Spin conditions in density-matrix bounds: BeN⁻, (4e, 5o)

The bond length is set to 1.50 Å. H is the Coulomb Hamiltonian of 4 electrons in the 5 natural orbitals of a CASSCF/cc-pVTZ solution, averaged equally over ³B₁ and ¹B₁, with 4 inner orbitals (4 a₁) kept full. This finite model is defined by its integrals in double precision, and its lower bounds say nothing about the continuum.

Orbitals (C2v labels; main atomic weights):
1 (b₂): π; N 2p 74%, Be 2p 24%
2 (a₁): σ on Be; Be 2s 66%, Be 2p 24%
3 (b₁): N 2pπ
4 (b₂): π*; Be 2p 67%, N 2p 26%
5 (b₁): Be 2pπ

The determinant Φ with occupations |21100⟩ and unpaired spins up lies at −68.9864 hartree. E is H's lowest triplet eigenvalue, in millihartree (mEh) from there, and −E will be called the correlation energy. How much does each way of imposing the spin tighten the lower bound, and can the bounds order the triplet and the singlet of this H?

Energy bounds are rounded outwards (lower ones down, upper ones up). The gaps and percentages that follow come from the printed numbers, and are rounded up where marked ≤.

⟨H⟩ is linear in the one- and two-electron density matrices (the moments), so its minimum under conditions that every state obeys is a lower bound, here certified in interval arithmetic. The minimizing moments are called the optimum. With annihilators a, occupations n = a†a and their total N, ⟨B†B⟩ ≥ 0 for any linear combination B of monomials aa (D), a†a† (Q) or a†a (G). For aaa (T1) or a†aa (T2), the three-electron terms cancel in ⟨B†B + BB†⟩ ≥ 0. T2′ is ⟨B†B + CC†⟩ ≥ 0, where C is of type a†aa and B adds single annihilators to it.

Full CI (12 ³B₁ functions) gives a state Ψ with the leading weights |21100⟩ 0.930, |01120⟩ 0.034, |11110⟩ 0.017, |11011⟩ 0.017, |21001⟩ 0.0012, |01021⟩ 0.00059 and occupations 1.896, 1.000, 0.982, 0.103, 0.019. Ψ proves E ≤ −43.726 and is numerically exact, so a lower bound's gap to that is its own slack. The lowest singlet (¹B₁, led by |21100⟩ 0.918, |01120⟩ 0.037) is at most −39.336 and the lowest quintet (⁵B₁, led by |11110⟩ 0.997, |11011⟩ 0.0029) is at most 91.7.

With only ⟨X(N − 4)⟩ = 0, for X = 1 or a†a, every spin is admitted. ⟨X(S_z − 1)⟩ = 0 admits every S ≥ 1. ⟨S²⟩ = 2 on spin-averaged moments admits mixtures, such as 2/3 singlet and 1/3 quintet (2/3×0 + 1/3×6 = 2). Those trial states give 2/3×(−39.336) + 1/3×91.7 ≈ 4.3, which is above E, so this mixture does no harm. One can also fix ⟨S²⟩ together with any S_z of the triplet. In the top component, S_z = 1, which is Ψ's and has 3 ↑ and 1 ↓ electrons, ⟨S₋S₊⟩ = 2 − 1×2 = 0, so ⟨XS₊⟩ = 0 as well.

Lower bounds on E, with gaps over the correlation energy:
imposed | moments | DQG | DQG+T1 | DQG+T1+T2′ | seconds | ⟨S²⟩ at DQG
no spin | 70 | −58.89 (35%) | −54.03 (24%) | −44.781 (2.4%) | 0.02/0.04/0.1 | 2.03
S², averaged | 70 | −58.84 (35%) | −52.10 (19%) | −44.781 (2.4%) | 0.04/0.06/0.1 | 2.00
S_z = 1 alone | 153 | −44.784 (2.4%) | −44.078 (0.81%) | −43.727 (≤ 0.0023%) | 0.05/0.09/0.3 | 2.00
S², S_z = 0 | 153 | −58.14 (33%) | −49.92 (14%) | −44.467 (1.7%) | 0.05/0.08/0.3 | 2.00
S², S_z = 1, S₊ | 153 | −44.770 (2.4%) | −44.066 (0.78%) | −43.727 (≤ 0.0023%) | 0.05/0.09/0.2 | 2.00

The top component closes 93% of the averaged DQG gap.

Even in the top component, the DQG optimum violates T1, for example on orbitals 1 [π], 3 [N 2pπ], 4 [π*] and 5 [Be 2pπ]. Take B₁ = a₅↑a₄↓a₄↑ and B₂ = a₄↓a₃↑a₁↑ (braces are anticommutators).
rounded mean of | Ψ | DQG
{B₁†, B₁} = n₄↑n₄↓n₅↑ + (1−n₄↑)(1−n₄↓)(1−n₅↑) = 1 − n₄↑ − n₄↓ − n₅↑ + n₄↑n₄↓ + n₄↑n₅↑ + n₄↓n₅↑ | 0.9308 | 0.9285
{B₂†, B₂} = n₁↑n₃↑n₄↓ + (1−n₁↑)(1−n₃↑)(1−n₄↓) | 0.0068 | 0.0075
{B₁†, B₂} = −[n₄↓ + (1−n₄↓)]a†₄↑a†₅↑a₃↑a₁↑ = −a†₄↑a†₅↑a₃↑a₁↑ | −0.0791 | −0.0887
In the last column the cross term's size exceeds the Cauchy–Schwarz limit √(0.9285×0.0075) = 0.0834. For B = B₁ + 9B₂, ⟨B†B + BB†⟩ = 0.9285 + 81×0.0075 − 18×0.0887 = −0.0606, against 0.0578 in Ψ. Alone, this 2×2 block gives E ≥ −44.721, closing 4.7% of the gap.

There too, the DQG optimum violates T2, for example on orbitals 1 [π], 3 [N 2pπ], 4 [π*] and 5 [Be 2pπ]. Take B₁ = a†₄↓a₃↑a₁↑ and B₂ = a†₄↓a₅↑a₄↑.
rounded mean of | Ψ | DQG
{B₁†, B₁} = n₁↑n₃↑(1−n₄↓) + (1−n₁↑)(1−n₃↑)n₄↓ = n₄↓ + n₁↑n₃↑ − n₁↑n₄↓ − n₃↑n₄↓ | 0.9408 | 0.9387
{B₂†, B₂} = n₄↑(1−n₄↓)n₅↑ + (1−n₄↑)n₄↓(1−n₅↑) | 0.0069 | 0.0076
{B₁†, B₂} = [(1−n₄↓) + n₄↓]a†₁↑a†₃↑a₅↑a₄↑ = a†₁↑a†₃↑a₅↑a₄↑ | 0.0791 | 0.0887
In the last column the cross term's size exceeds the Cauchy–Schwarz limit √(0.9387×0.0076) = 0.0845. For B = B₁ − 9B₂, ⟨B†B + BB†⟩ = 0.9387 + 81×0.0076 − 18×0.0887 = −0.0423, against 0.0759 in Ψ. Alone, this 2×2 block gives E ≥ −44.741, closing 2.8% of the gap.

With averaged moments, the DQG optimum violates T1, for example on orbitals 2 [σ on Be] and 4 [π*]. For B = a₄↑a₂↓a₂↑, {B†, B} = n₂↑n₂↓n₄↑ + (1−n₂↑)(1−n₂↓)(1−n₄↑) = 1 − n₂↑ − n₂↓ − n₄↑ + n₂↑n₂↓ + n₂↑n₄↑ + n₂↓n₄↑ has the rounded mean 0.000 in the averaged Ψ, but −0.029 in that optimum.

The singlet is bounded with averaged moments and ⟨S²⟩ = 0. With the top component's bounds and the two trial energies, that encloses its height above the triplet.
conditions | singlet ≥ | at least | at most
DQG | −48.83 | −48.83 − (−43.726) = −5.104 | −39.336 − (−44.770) = 5.434
DQG+T1 | −45.87 | −45.87 − (−43.726) = −2.144 | −39.336 − (−44.066) = 4.730
DQG+T1+T2′ | −39.700 | −39.700 − (−43.726) = 4.026 | −39.336 − (−43.727) = 4.391
DQG+T1+T2′ proves that the triplet is the lower of the two in these orbitals, and the last rung pins the splitting to a width of 0.365, or 8.3% of the trial energies' difference.